A particle in a hexomino

· · A · ·
B C D E F

A to F are unit squares. Bound the lowest eigenvalue λ of the continuum −∇² in the lettered region, with ψ = 0 on its walls. How is the kinetic energy shared between the directions?

Bounds, including the ranges in percent, are rounded outwards (lower ones down, upper ones up). Gaps and those ranges come from the printed bounds.

Enlarging the region lowers λ, so the enclosing 5×2 box gives λ ≥ π²(1/25 + 1/4) ≥ 2.862. Rounding it into a disc of the same area 6 also lowers it (Faber–Krahn), so λ ≥ 2.4048²π/6 ≥ 3.028. Along a wall-to-wall chord of length ℓ, the kinetic energy is at least π²/ℓ² per unit probability. Summed over the axis-parallel chords through a point, 1/ℓ² is 1/25 + 1/4 = 29/100 in D; 1/25 + 1 = 26/25 in B, C, E and F; 1/4 + 1 = 5/4 in A. So λ ≥ 29π²/100 ≥ 2.862.

The inscribed 5×1 rectangle BCDEF gives λ ≤ 26π²/25 ≤ 10.27. A better trial state mixes the normalized ground states of two rectangles, each extended by zero: u₁ on BCDEF (5×1, level 10.27) and u₂ on AD (1×2, level 12.34). Where they overlap, (∫uᵢuⱼ, ∫∇uᵢ·∇uⱼ) is (0.338, 0.970) for u₁u₂. These are rounded to the safe side, and ψ = 5u₁ + 3u₂ has ∫ψ² ≥ 44.14 and ∫|∇ψ|² ≤ 396.91, so λ ≤ 8.993.

Hersch's method gives each shared edge its own number p, and adds p∫ψ² over that edge to the energy on one side and −p∫ψ² on the other, which changes nothing in total. Each square then separates into intervals with these Robin coefficients at their ends (∞ at walls), and λ is at least the lowest square's level. The table gives each interval's two coefficients and its ground state, with rounded constants and coordinates measured within the square, and adds up the exact levels, each rounded down.

square | x ends: ground state | y ends: ground state | level ≥
A | (∞, ∞): sin(πx) | (−1.7, ∞): sinh(1.55(1−y)) | 9.86 − 2.42 = 7.44
B | (∞, −1.7): sinh(1.55x) | (∞, ∞): sin(πy) | −2.42 + 9.86 = 7.44
C | (1.7, −1.5): sinh(1.49x + 1.4) | (∞, ∞): sin(πy) | −2.23 + 9.86 = 7.63
D | (1.5, 1.5): cos(1.54x − 0.77) | (∞, 1.7): sin(2.22y) | 2.37 + 4.94 = 7.31
E | (−1.5, 1.7): sinh(1.49(1−x) + 1.4) | (∞, ∞): sin(πy) | −2.23 + 9.86 = 7.63
F | (−1.7, ∞): sinh(1.55(1−x)) | (∞, ∞): sin(πy) | −2.42 + 9.86 = 7.44

Hence λ ≥ 7.31, set by D. Subdividing tightens this. Each row below uses the optimal p on its grid for the lower bound, and Rayleigh–Ritz with piecewise biquadratic functions for the upper one. Graded parts grow as 1:3:5:… from both ends.

parts per side | numbers p | functions | lower | upper | gap/upper | time
1 | 5 | 11 | 7.42 | 8.29 | 10% | 6 ms
2 equal | 34 | 69 | 7.52 | 8.16 | 7.8% | 10 ms
4 equal | 164 | 329 | 7.76 | 8.08 | 4.0% | 20 ms
8 equal | 712 | 1425 | 7.91 | 8.06 | 1.9% | 70 ms
8 graded | 712 | 1425 | 7.978 | 8.043 | 0.81% | 70 ms
16 graded | 2960 | 5921 | 8.021 | 8.041 | 0.25% | 0.3 s

The certificate's 7.31 closes 85% of the gap between Faber–Krahn's 3.028 and the upper bound 8.041.

Let T be the ground state's kinetic energy along the x axis. Multiplying that term by t is the same as dividing lengths along the axis by √t, and the new level is at most 8.041 + (t − 1)T.

t | lower | upper | hence
0.25 | 4.488 | 4.500 | T ≤ 4.74
0.64 | 6.755 | 6.782 | T ≤ 3.58
0.81 | 7.434 | 7.465 | T ≤ 3.20
1.21 | 8.476 | 8.508 | T ≥ 2.07
1.44 | 8.853 | 8.884 | T ≥ 1.84
4 | 10.718 | 10.739 | T ≥ 0.892

With 8.021 ≤ λ ≤ 8.041, T is 25% to 40% of λ along x (the best trial state has 32.3%).